The fifth electron miniband of an InGaAs-based superlattice with eight layers in 28.5 nm

At zero in-plane momentum, an electron's envelope u(z) has H = −(d/dz) p (d/dz) + V, with p = (38.1/m) meV nm² for a relative mass m. These model layers repeat without end:

layer | material | d (nm) | V (meV) | m
1 | In0.52Al0.48As | 2 | 520 | 0.075
2 | In0.53Ga0.47As | 4 | 0 | 0.043
3 | In0.52Al0.48As | 1.5 | 520 | 0.075
4 | In0.53Ga0.47As | 5 | 0 | 0.043
5 | In0.52Al0.48As | 2.5 | 520 | 0.075
6 | In0.53Ga0.47As | 7 | 0 | 0.043
7 | In0.52Al0.48As | 1.5 | 520 | 0.075
8 | In0.53Ga0.47As | 5 | 0 | 0.043

Enclose miniband 5 for all Bloch vectors, in meV.

All bounds are rounded outwards (lower ones down, upper ones up). Widths, gaps and percentages come from the printed bounds.

A free (Neumann) cut lets u jump, so it can only lower the levels. A hard (Dirichlet) one forces u = 0, and can only raise them. Neither leaves any dependence on the Bloch vector. Cutting all eight interfaces leaves boxes with levels V + p(jπ/d)², from j = 0 if free and j = 1 if hard. Here p ≈ 508.0, 886.05, 508.0, 886.05, 508.0, 886.05, 508.0, 886.05 and pπ²/d² ≈ 1253, 546.6, 2228, 349.8, 802.2, 178.5, 2228, 349.8. Rounded outwards, the free levels start 0, 0, 0, 0, 178, 349 and the hard ones 179, 350, 350, 547, 714, 1323.

Cutting through the middles of layers 1, 3, 5 and 7 leaves four wells.

between layers | lowest free levels ≥ | lowest hard levels ≤
1 and 3 | 118.5, 534.0 | 218.0, 925.8
3 and 5 | 97.6, 420.1 | 155.6, 649.2
5 and 7 | 65.7, 278.2, 638.0 | 96.4, 395.1, 912.1
7 and 1 | 93.9, 415.6 | 161.7, 674.9

Sorted, these put miniband 5 in [278.2, 395.1] and miniband 6 above 415.6, which proves a gap between them.

Each level is certified by a count. A layer's solution with end values u and w gives ⟨H − E⟩ = a(u² + w²) − 2buw, where q = √(|E − V|/p), a = pq cot qd and b = pq/sin qd (hyperbolic if E < V). Adding these forms gives an exact Schur complement, a cyclic matrix in which neighbouring interfaces couple by −b (the last by +b if u is antiperiodic). So the levels below E number Σ ⌊qd/π⌋, over layers with E > V, plus that matrix's negative pivots (Wittrick–Williams).

By Floquet theory the bottom of miniband 5 is the fifth periodic level. At E = 323.3, with p and q unrounded in the later columns:

layer | E − V | q | qd | a | b
1 | −196.7 | 0.6223 | 1.245 | 373.323 | 198.611
2 | 323.3 | 0.6041 | 2.416 | −603.650 | 806.754
3 | −196.7 | 0.6223 | 0.933 | 431.740 | 294.068
4 | 323.3 | 0.6041 | 3.020 | −4389.566 | 4422.075
5 | −196.7 | 0.6223 | 1.556 | 345.581 | 139.651
6 | 323.3 | 0.6041 | 4.228 | 281.383 | −604.678
7 | −196.7 | 0.6223 | 0.933 | 431.740 | 294.068
8 | 323.3 | 0.6041 | 3.020 | −4389.566 | 4422.075

From the interface before layer 1, the diagonal is −4016.243, −230.327, −171.910, −3957.826, −4043.985, 626.964, 713.123, −3957.826 and the corner entry −4422.075. These rounded entries have pivots −4016, −221, 2780, −3989, 858, 604, 108, 2.8, of the same signs as the exact ones, so the count is 1 + 3 = 4 and the bottom is above 323.3.

The top of miniband 5 is the fifth antiperiodic level. At E = 326:

layer | E − V | q | qd | a | b
1 | −194 | 0.6180 | 1.236 | 371.82 | 199.25
2 | 326 | 0.6066 | 2.426 | −618.60 | 819.46
3 | −194 | 0.6180 | 0.927 | 430.53 | 294.62
4 | 326 | 0.6066 | 3.033 | −4922.77 | 4952.02
5 | −194 | 0.6180 | 1.545 | 343.87 | 140.33
6 | 326 | 0.6066 | 4.246 | 270.58 | −601.72
7 | −194 | 0.6180 | 0.927 | 430.53 | 294.62
8 | 326 | 0.6066 | 3.033 | −4922.77 | 4952.02

From the interface before layer 1, the diagonal is −4550.95, −246.78, −188.07, −4492.24, −4578.90, 614.45, 701.11, −4492.24 and the corner entry 4952.02. These rounded entries have pivots −4551, −238, 2633, −4525, 840, 591, 88.5, −6.9, of the same signs as the exact ones, so the count is 1 + 4 = 5 and the top is below 326.

Bisecting on the same count gives the levels for each choice of cut:

cut at | bottom ≥ | top ≤ | excess over the last row's width | time
every interface | 178 | 714 | 2.1×10⁴% | –
every barrier | 278.2 | 395.1 | 4431% | 0.7 s
middle of layer 1 only | 320.80 | 327.68 | 167% | 0.1 s on average
middle of layer 2 only | 182 | 469 | 1.1×10⁴% | –
middle of layer 3 only | 322.80 | 326.06 | 26% | –
middle of layer 4 only | 188 | 471 | 1.1×10⁴% | –
middle of layer 5 only | 308.5 | 344.3 | 1288% | –
middle of layer 6 only | 178 | 327 | 5675% | –
middle of layer 7 only | 294.4 | 365.9 | 2671% | –
middle of layer 8 only | 182 | 465 | 1.1×10⁴% | –
no cut | 323.34 | 325.92 | – | 0.1 s

The free cut in layer 7 loses about 29 at the bottom. Adding γu² just after it and subtracting γu² just before it changes nothing in the uncut crystal, but makes the bound 313.15 at γ = −180, 323.33 at γ = −350 and 215.53 at γ = −700 meV nm. These γ are chosen from the uncut crystal's edge state, as about half, once and twice its p(du/dz)/u ≈ −351 there.

With no cut, the bottom is also at most 323.35 and the top at least 325.91, so the width lies in [2.56, 2.58]. Miniband 4 ends in [178.25, 178.26], so the gap below lies in [145.08, 145.10]. Miniband 6 starts in [471.19, 471.20], so the gap above lies in [145.27, 145.29].